Heisenberg ring of four spins with a staggered mode

With Pauli matrices X, Y, Z, and no cut-off on the quanta, whose energy is the unit,
H = h + a†a + gV(a + a†), g = 0.4,
h = X₁X₂ + Y₁Y₂ + Z₁Z₂ + X₁X₄ + Y₁Y₄ + Z₁Z₄ + X₂X₃ + Y₂Y₃ + Z₂Z₃ + X₃X₄ + Y₃Y₄ + Z₃Z₄,
V = Z₁ − Z₂ + Z₃ − Z₄.
Enclose the lowest energy E.

Bounds, which may include a small safety margin, are rounded outwards (lower ones down, upper ones up). Gaps come from the printed numbers.

h has the lowest level −8.000. With |A|² = A†A, dropping |a + gV|² leaves h − 0.16V² ≥ −9.819, where
V² = 4 − 2(Z₁Z₂ − Z₁Z₃ + Z₁Z₄ + Z₂Z₃ − Z₂Z₄ + Z₃Z₄).
The bound ignores the commutators
C = [h, V] = 4i(X₁Y₂ − Y₁X₂ + X₁Y₄ − Y₁X₄ − X₂Y₃ + Y₂X₃ + X₃Y₄ − Y₃X₄),
D = [V, C] = −16(X₁X₂ + Y₁Y₂ + X₁X₄ + Y₁Y₄ + X₂X₃ + Y₂Y₃ + X₃X₄ + Y₃Y₄),
C†C = 128 − 32(Z₁Z₂ + Z₁Z₄ + Z₂Z₃ + Z₃Z₄) + 64(X₁X₃ + Y₁Y₃ + X₂X₄ + Y₂Y₄) − 32(X₁X₂Y₃Y₄ + X₁Y₂Y₃X₄ + Y₁X₂X₃Y₄ + Y₁Y₂X₃X₄) + 64(X₁Y₂X₃Y₄ + Y₁X₂Y₃X₄).

Eigenstates have ⟨[H, Va]⟩ = ⟨(C − V)a − gV²⟩ = 0. Adding cg times this and its adjoint turns the square into |a + g(1 − c)V − gcC|², and leaves h − g²[(1 + c²)V² − c(1 − c)D + c²C†C]. Its lowest level, a lower bound on E for any c, is at least −9.286 at c = 0.05, −8.925 at 0.1, −8.727 at 0.15, −9.940 at 0.2 and −11.841 at 0.25 (near the best of eleven values tried, 10 ms in all). For c = 0.15 the operator is
h − 0.1636V² + 0.0204D − 0.0036C†C = −1.1152 + 0.6736(X₁X₂ + Y₁Y₂ + X₁X₄ + Y₁Y₄ + X₂X₃ + Y₂Y₃ + X₃X₄ + Y₃Y₄) + 1.4424(Z₁Z₂ + Z₁Z₄ + Z₂Z₃ + Z₃Z₄) − 0.2304(X₁X₃ + Y₁Y₃ + X₂X₄ + Y₂Y₄) − 0.3272(Z₁Z₃ + Z₂Z₄) + 0.1152(X₁X₂Y₃Y₄ + X₁Y₂Y₃X₄ + Y₁X₂X₃Y₄ + Y₁Y₂X₃X₄) − 0.2304(X₁Y₂X₃Y₄ + Y₁X₂Y₃X₄).

The adiabatic bound works with the coordinate q = (a + a†)/2 instead. The zero-point energy of an oscillator of frequency κ gives a†a ≥ (1 − κ²)q² − (1 − κ)/2, and what is left can be minimized at each q. The lowest level of h + 0.8qV is concave in q, so it lies above its chords, and its slope is at most 3.2 in size. At q = 0, ±0.25, …, ±2 it is at least −8.001, −8.105, −8.395, −8.822, −9.343, −9.925, −10.551, −11.207, −11.887. With κ = 0.15 the worst piece is −7.015 − 2.328q + 0.9775q² − 0.425, at q ≈ 1.191, so E ≥ −8.827. A finer and wider grid gives −8.823 at κ = 0.15, and a coherent state at q = 1.1875 gives E ≤ −8.364.

Ritz gives −8.324 with 1 quantum, −8.442 with 2, −8.543 with 4 and −8.56816 with 8. From below, E ≥ x if every 16×16 pivot Fₙ = h + n − x − (n + 1)g²VFₙ₊₁⁻¹V is positive, where a completed square shows Fₙ ≥ n/2 for large n. With that and Ritz at 26 quanta, E is in [−8.5683627, −8.5683626] (60 ms). Relative to the shift from h's level (≈ 0.568) the gaps are 220% (square), 28% (commutator) and 45% (adiabatic).

uncertified means | h | V² | D | C†C
lowest level at c = 0 | −7.90 | 12.01 | 78.30 | 127.59
at c = 0.15 | −7.86 | 12.25 | 76.70 | 120.09
Ritz state, with ⟨a†a⟩ ≈ 0.77 | −7.28 | 12.25 | 67.55 | 204.43

As g varies, with the lower bounds on the left:
g | square | commutator (c) | adiabatic (κ) | E | coherent state
0.1 | −8.108 | −8.039 (0.15) | −8.031 (0.94) | [−8.022, −8.021] | −7.999
0.2 | −8.435 | −8.161 (0.15) | −8.126 (0.75) | [−8.093, −8.092] | −7.999
0.3 | −8.997 | −8.378 (0.15) | −8.318 (0.45) | [−8.241, −8.240] | −7.999
0.4 | −9.819 | −8.727 (0.15) | −8.823 (0.15) | [−8.569, −8.568] | −8.364
0.6 | −12.351 | −11.329 (0.05) | −11.282 (0.05) | [−10.823, −10.822] | −10.792
0.8 | −16.214 | −15.085 (0.05) | −15.394 (0.05) | [−14.906, −14.905] | −14.893